Delsarte–Yudin bounds for 151 particles on the sphere S⁴ with the logarithmic repulsion −ln r

N = 151 classical particles lie on the unit sphere in ℝ⁵, and r is the chord between two. The energy E sums −ln r over all 11325 pairs, and E₀ is its minimum.

Bounds are rounded outwards (lower ones down, upper ones up). Gaps come from the printed bounds, and shares of the gap are rounded so that they add up.

With t = x·y = 1 − r²/2, a pair has f(t) = −½ ln(2 − 2t). The zonal polynomials of S⁴ are P₁ = t, P₂ = (5t² − 1)/4, P₃ = (7t³ − 3t)/4, P₄ = (21t⁴ − 14t² + 1)/8, P₅ = (33t⁵ − 30t³ + 5t)/8, P₆ = (429t⁶ − 495t⁴ + 135t² − 5)/64, P₇ = (715t⁷ − 1001t⁵ + 385t³ − 35t)/64, … By the addition theorem, each structure factor S_k = 1 + (2/151) Σ_pairs P_k(t) is a sum of squares. For h = Σ c_k P_k,
E = 11400.5 c₀ − 75.5 h(1) + Σ_pairs (f − h) + 75.5 Σ_(k≥1) c_k S_k,
so E₀ ≥ 11400.5 c₀ − 75.5 h(1) if h ≤ f and c₁, c₂, … ≥ 0.

Where should h touch f? The uniform moments are ⟨t^j⟩ = 0, 1/5, 0, 3/35, 0, 1/21, 0, 1/33, 0, … If S₁ to S_m vanished, a particle's 150 partners would have Σ t^j = 151⟨t^j⟩ − 1 = −1, 146/5, −1, 418/35, −1, 130/21, −1, 118/33, −1, … up to j = m. Rule m, the Gauss or Radau quadrature for these sums, puts w partners at each root t of a polynomial. As f's derivatives are nonnegative, its Hermite interpolant there is an h ≤ f. Each has c_k ≥ 0, and proves E₀ ≥ 75.5 Σ w f. The last column is the rule's own 1 + Σ w P_(m+1)(t), which no real configuration can make negative. All entries are calculated from the unrounded t and w.
m | polynomial | t (w) | f(t) | lower bound | S_(m+1)
1 | 150t + 1 | −0.007 (150) | −0.3499 | −3963 | −36
2 | (t + 1)(745t − 141) | −1 (24.71), 0.189 (125.29) | −0.6931, −0.2417 | −3580 | −40
3 | 725t² + 20t − 141 | −0.455 (73.79), 0.427 (76.21) | −0.5341, −0.06777 | −3366 | −16
4 | (t + 1)(987t² − 242t − 141) | −1 (7.27), −0.275 (85.49), 0.520 (57.24) | −0.6931, −0.4680, 0.02035 | −3313.0 | −17
5 | 917t³ + 70t² − 373t − 10 | −0.664 (33.53), −0.027 (78.45), 0.614 (38.02) | −0.6012, −0.3598, 0.1300 | −3279.6 | −8.5
6 | (t + 1)(2541t³ − 567t² − 847t + 81) | −1 (2.8), −0.526 (46.47), 0.092 (70.72), 0.657 (30.01) | −0.6931, −0.5579, −0.2982, 0.1881 | −3269.46 | −8.2
7 | 2121t⁴ + 420t³ − 1274t² − 140t + 81 | −0.779 (15.81), −0.327 (53.05), 0.216 (57.74), 0.692 (23.39) | −0.6347, −0.4881, −0.2247, 0.2427 | −3263.82 | −3.4
8 | (t + 1)(2673t⁴ − 132t³ − 1458t² + 44t + 81) | −1 (1.15), −0.686 (23.28), −0.235 (53.08), 0.267 (51.31), 0.704 (21.18) | −0.6931, −0.6079, −0.4521, −0.1914, 0.2622 | −3262.55 | −1.1
9 | 1518t⁵ + 1155t⁴ − 960t³ − 630t² + 90t + 35 | −0.909 (3.55), −0.632 (24.88), −0.204 (51.35), 0.278 (49.43), 0.706 (20.78) | −0.6699, −0.5914, −0.4395, −0.1835, 0.2656 | −3262.390 | 5.5
At m = 10, the rule has a root outside (−1, 1). Rule 9 has S₁₁ = 4.7, S₁₂ = −4.0, S₁₃ = −0.68, S₁₄ = 2.3, S₁₅ = 0.80.

For an explicit h of degree 7, round the nodes to −0.8, −0.8, −0.3, −0.3, 0.2, 0.2, 0.7, 0.7 (doubled where h is tangent). Calculated unrounded and shown to 7 decimals, f's divided differences are
order 0: −0.6404669, −0.6404669, −0.4777557, −0.4777557, −0.2350018, −0.2350018, 0.2554128, 0.2554128
order 1: 0.2777778, 0.3254224, 0.3846154, 0.4855078, 0.625, 0.9808293, 1.6666667
order 2: 0.0952892, 0.118386, 0.2017849, 0.2789844, 0.7116585, 1.3716748
order 3: 0.0461934, 0.0833989, 0.154399, 0.4326741, 1.3200326
order 4: 0.0372054, 0.0710001, 0.2782751, 0.8873585
order 5: 0.0337947, 0.1381833, 0.6090834
order 6: 0.0695924, 0.3139334
order 7: 0.1628939
h = −0.6404669 + 0.2777778(t + 0.8) + 0.0952892(t + 0.8)² + 0.0461934(t + 0.8)²(t + 0.3) + 0.0372054(t + 0.8)²(t + 0.3)² + 0.0337947(t + 0.8)²(t + 0.3)²(t − 0.2) + 0.0695924(t + 0.8)²(t + 0.3)²(t − 0.2)² + 0.1628939(t + 0.8)²(t + 0.3)²(t − 0.2)²(t − 0.7)
= −0.3467391 + 0.5004602t + 0.2558635t² + 0.1589459t³ + 0.0572528t⁴ + 0.0922746t⁵ + 0.2487758t⁶ + 0.1628939t⁷
= −0.2788125 + 0.6152309 P₁ + 0.3256896 P₂ + 0.2071082 P₃ + 0.1311626 P₄ + 0.0776548 P₅ + 0.0371134 P₆ + 0.0145807 P₇.
Here f − h = (t + 0.8)²(t + 0.3)²(t − 0.2)²(t − 0.7)² f⁽⁸⁾(ξ)/40320 ≥ 0, h(1) = 1.129728 and E₀ ≥ −3263.9.

Rule 9 violates S₁₂ ≥ 0. Linear programs go further, with h ≤ f proved in interval arithmetic.
degree | k > 9 held at S_k ≈ 0 | nearest shells t (w) with w ≥ 0.01, uncertified | lower bound | next S_k ≤ −0.002 (k ≤ 28) | seconds
12 | 12 | −0.173 (46.11), 0.284 (48.23), 0.707 (20.65) | −3262.354 | S₁₃ = −3.2 | 0.08
13 | 12, 13 | −0.031 (24.61), 0.299 (43.8), 0.708 (20.38) | −3262.298 | S₁₄ = −0.80 | 0.07
14 | 12, 13, 14 | 0.011 (22.66), 0.305 (41.96), 0.708 (20.31) | −3262.286 | S₁₅ = −0.41 | 0.07
15 | 12, 13, 14, 15 | 0.036 (21.36), 0.308 (40.88), 0.708 (20.29) | −3262.282 | S₁₉ = −0.54 | 0.08
28 | 12, 13, 14, 15, 19, 23 | 0.062 (18.37), 0.309 (40.14), 0.708 (20.28) | −3262.281 | – | 0.1

The best of 243 numerical descents has, numerically, 151 inequivalent sites, with t from −1 to 0.783. Its verified energy gives −3262.281 ≤ E₀ ≤ −3261.403. Random positions average −3131.1, so the correlation energy (the amount that the upper bound saves) is 130.3. Relative to the correlation energy, the gap is 538% at degree 1, 245% at 2, 80% at 3, 40% at 4, 14% at 5, 6.2% at 6, 1.9% at 7, 0.88% at 8, 0.76% at 9, 0.73% at 12, 0.69% at 13, 0.68% at 14, 0.67% at 15 and 0.67% at 28.

Of the remaining gap of 0.878, Σ (f − h) supplies 29.7% (all shares are uncertified, and from unrounded values). Here the trial's pairs are assigned to the relaxed optimum's nearest shell in t:
r | partners, relaxed | partners, trial | share of gap
0.764 | 20.3 | 20.85 | 26.6%
1.175 | 40.1 | 37.71 | 2.5%
1.370 | 18.4 | 21.03 | under 0.1%
1.520 | 13.0 | 15.92 | under 0.1%
1.618 | 36.1 | 31.17 | under 0.1%
1.807 | 4.51 | 9.71 | under 0.1%
1.853 | 16.6 | 12.3 | 0.2%
1.998 | 1.03 | 1.31 | 0.4%
The S_k supply 70.3%, with 11.0% from those that the next table leaves out. Forbidding P_k at degree 28 adds the last column to the relative gap. A 0 means zero within the solvers' tolerance.
k | c_k | relaxed S_k | trial S_k | share of gap | loss
1 | 0.618 | 0 | 0 | 0% | 2300%
2 | 0.331 | 0 | 2.1×10⁻⁵ | 0.1% | 445%
7 | 0.0267 | 0 | 0.029 | 6.6% | 4.4%
8 | 0.0105 | 0 | 0.25 | 22.9% | 0.61%
9 | 0.00251 | 0 | 1.2 | 26.4% | 0.016%
10 | 0 | 6.9 | 4.3 | 0% | 0
11 | 0 | 0.31 | 0.73 | 0% | 0
12 | 0.000681 | 0 | 0.56 | 3.3% | 0.068%

No slack term can exceed the gap, so a ground state has every r ≥ 0.12 (by interval bounds on the last f − h; the trial's least is 0.658) and S₁ ≤ 0.878/(75.5c₁) ≤ 0.019, or |Σx| ≤ 1.7.